A particle in a floor plan of 13 rectangles

· A B · ·
· C D · ·
E F G H I
J K L · ·
· M · · ·

The columns are 2, 2, 2, 3 and 4 wide, and the rows, from the top, 3, 1, 3, 2 and 1 high. Bound the lowest eigenvalue λ of the continuum −∇² in the lettered region, with ψ = 0 on its walls. Then bound the probabilities of some well-occupied rectangles.

Bounds, including those on probabilities, are rounded outwards (lower ones down, upper ones up). Gaps and the probabilities' ranges come from the printed bounds.

Enlarging the region lowers λ, so the enclosing 13×10 box gives λ ≥ π²(1/169 + 1/100) ≥ 0.1570. Rounding it into a disc of the same area 69 also lowers it (Faber–Krahn), so λ ≥ 2.4048²π/69 ≥ 0.2633. Along a wall-to-wall chord of length ℓ, the kinetic energy is at least π²/ℓ² per unit probability. Summed over the axis-parallel chords through a point, 1/ℓ² is 1/169 + 1/100 = 269/16900 in F; 1/169 + 1/81 = 250/13689 in G; 1/100 + 1/36 = 17/450 in K; 1/81 + 1/36 = 13/324 in L; 1/169 + 1/25 = 194/4225 in E; 1/36 + 1/25 = 61/900 in J; and no less in A, B, C, D, H, I and M. So λ ≥ 269π²/16900 ≥ 0.1570.

The inscribed 6×5 rectangle EFGJKL gives λ ≤ 61π²/900 ≤ 0.6690. A better trial state mixes the normalized ground states of three rectangles, each extended by zero: u₁ on EFGJKL (6×5, level 0.6690), u₂ on ABCDFGKL (4×9, level 0.7387) and u₃ on EFGHI (13×3, level 1.156). Where they overlap, (∫uᵢuⱼ, ∫∇uᵢ·∇uⱼ) is (0.547, 0.217) for u₁u₂; (0.399, 0.182) for u₁u₃; (0.382, 0.0690) for u₂u₃. These are rounded to the safe side, and ψ = 10u₁ + 8u₂ + 3u₃ has ∫ψ² ≥ 302.796 and ∫|∇ψ|² ≤ 173.5328, so λ ≤ 0.5732.

Hersch's method gives each shared edge its own number p, and adds p∫ψ² over that edge to the energy on one side and −p∫ψ² on the other, which changes nothing in total. Each rectangle then separates into intervals with these Robin coefficients at their ends (∞ at walls), and λ is at least the lowest rectangle's level. The table gives each interval's two coefficients and its ground state, with rounded constants and coordinates measured within the rectangle, and adds up the exact levels, each rounded down.

rectangle | x ends: ground state | y ends: ground state | level ≥
A | (∞, 0.01): sin(0.792x) | (−0.51, ∞): sinh(0.443(3−y)) | 0.626 − 0.197 = 0.429
B | (−0.01, ∞): sin(0.779(2−x)) | (−0.49, ∞): sinh(0.415(3−y)) | 0.606 − 0.173 = 0.433
C | (∞, 0.03): sin(0.804x) | (−0.48, 0.51): sinh(0.461(1−y) + 1.5) | 0.646 − 0.213 = 0.433
D | (−0.03, ∞): sin(0.766(2−x)) | (−0.43, 0.49): sinh(0.384(1−y) + 1.1) | 0.586 − 0.148 = 0.438
E | (∞, −0.5): x | (0.28, ∞): sin(0.658(3−y)) | 0.432
F | (0.5, 0.08): cos(0.483x − 0.80) | (0.25, 0.48): cos(0.445y − 0.51) | 0.233 + 0.198 = 0.431
G | (−0.08, 0.81): sin(0.445(2−x) + 0.50) | (0.44, 0.43): cos(0.486y − 0.74) | 0.198 + 0.236 = 0.434
H | (−0.81, 0.81): exp(−0.81x) | (∞, ∞): sin(πy/3) | −0.657 + 1.096 = 0.439
I | (−0.81, ∞): sinh(0.807(4−x)) | (∞, ∞): sin(πy/3) | −0.653 + 1.096 = 0.443
J | (∞, −0.41): sin(0.361x) | (∞, −0.28): sin(0.550y) | 0.130 + 0.302 = 0.432
K | (0.41, 0.24): cos(0.537x − 0.65) | (1.6, −0.25): sin(0.377y + 0.23) | 0.287 + 0.142 = 0.429
L | (−0.24, ∞): sin(0.593(2−x)) | (∞, −0.44): sin(0.296y) | 0.351 + 0.087 = 0.438
M | (∞, ∞): sin(πx/2) | (∞, −1.6): sinh(1.43y) | 2.467 − 2.031 = 0.436

Hence λ ≥ 0.429, set by A and K. Subdividing tightens this. Each row below uses the optimal p on its grid for the lower bound, and Rayleigh–Ritz with piecewise biquadratic functions for the upper one. Graded parts grow as 1:3:5:… from both ends.

parts per side | numbers p | functions | lower | upper | gap/upper | time
1 | 16 | 33 | 0.433 | 0.482 | 10% | 5 ms
2 equal | 84 | 169 | 0.446 | 0.477 | 6.5% | 10 ms
4 equal | 376 | 753 | 0.459 | 0.474 | 3.2% | 30 ms
8 equal | 1584 | 3169 | 0.4660 | 0.4725 | 1.4% | 0.1 s
8 graded | 1584 | 3169 | 0.4687 | 0.4719 | 0.68% | 0.1 s
16 graded | 6496 | 12993 | 0.47085 | 0.47176 | 0.19% | 0.5 s

The certificate's 0.429 closes 79% of the gap between Faber–Krahn's 0.2633 and the upper bound 0.47176.

Add a potential ±v where the ground state has probability P. As a trial state it gives λ(±v) ≤ λ ± vP, so with λ ≤ 0.47176, Hersch's lower bounds on λ(+v) and λ(−v) confine P.

place | v | λ(+v) ≥ | λ(−v) ≥ | proved range of P | best trial state
F | 0.1 | 0.50591 | 0.43216 | 34.1% to 39.6% | 36.9%
G | 0.1 | 0.49487 | 0.44278 | 23.1% to 29.0% | 26.0%
K | 0.1 | 0.48016 | 0.45899 | 8.4% to 12.8% | 10.6%
E | 0.2 | 0.48234 | 0.45495 | 5.2% to 8.5% | 6.8%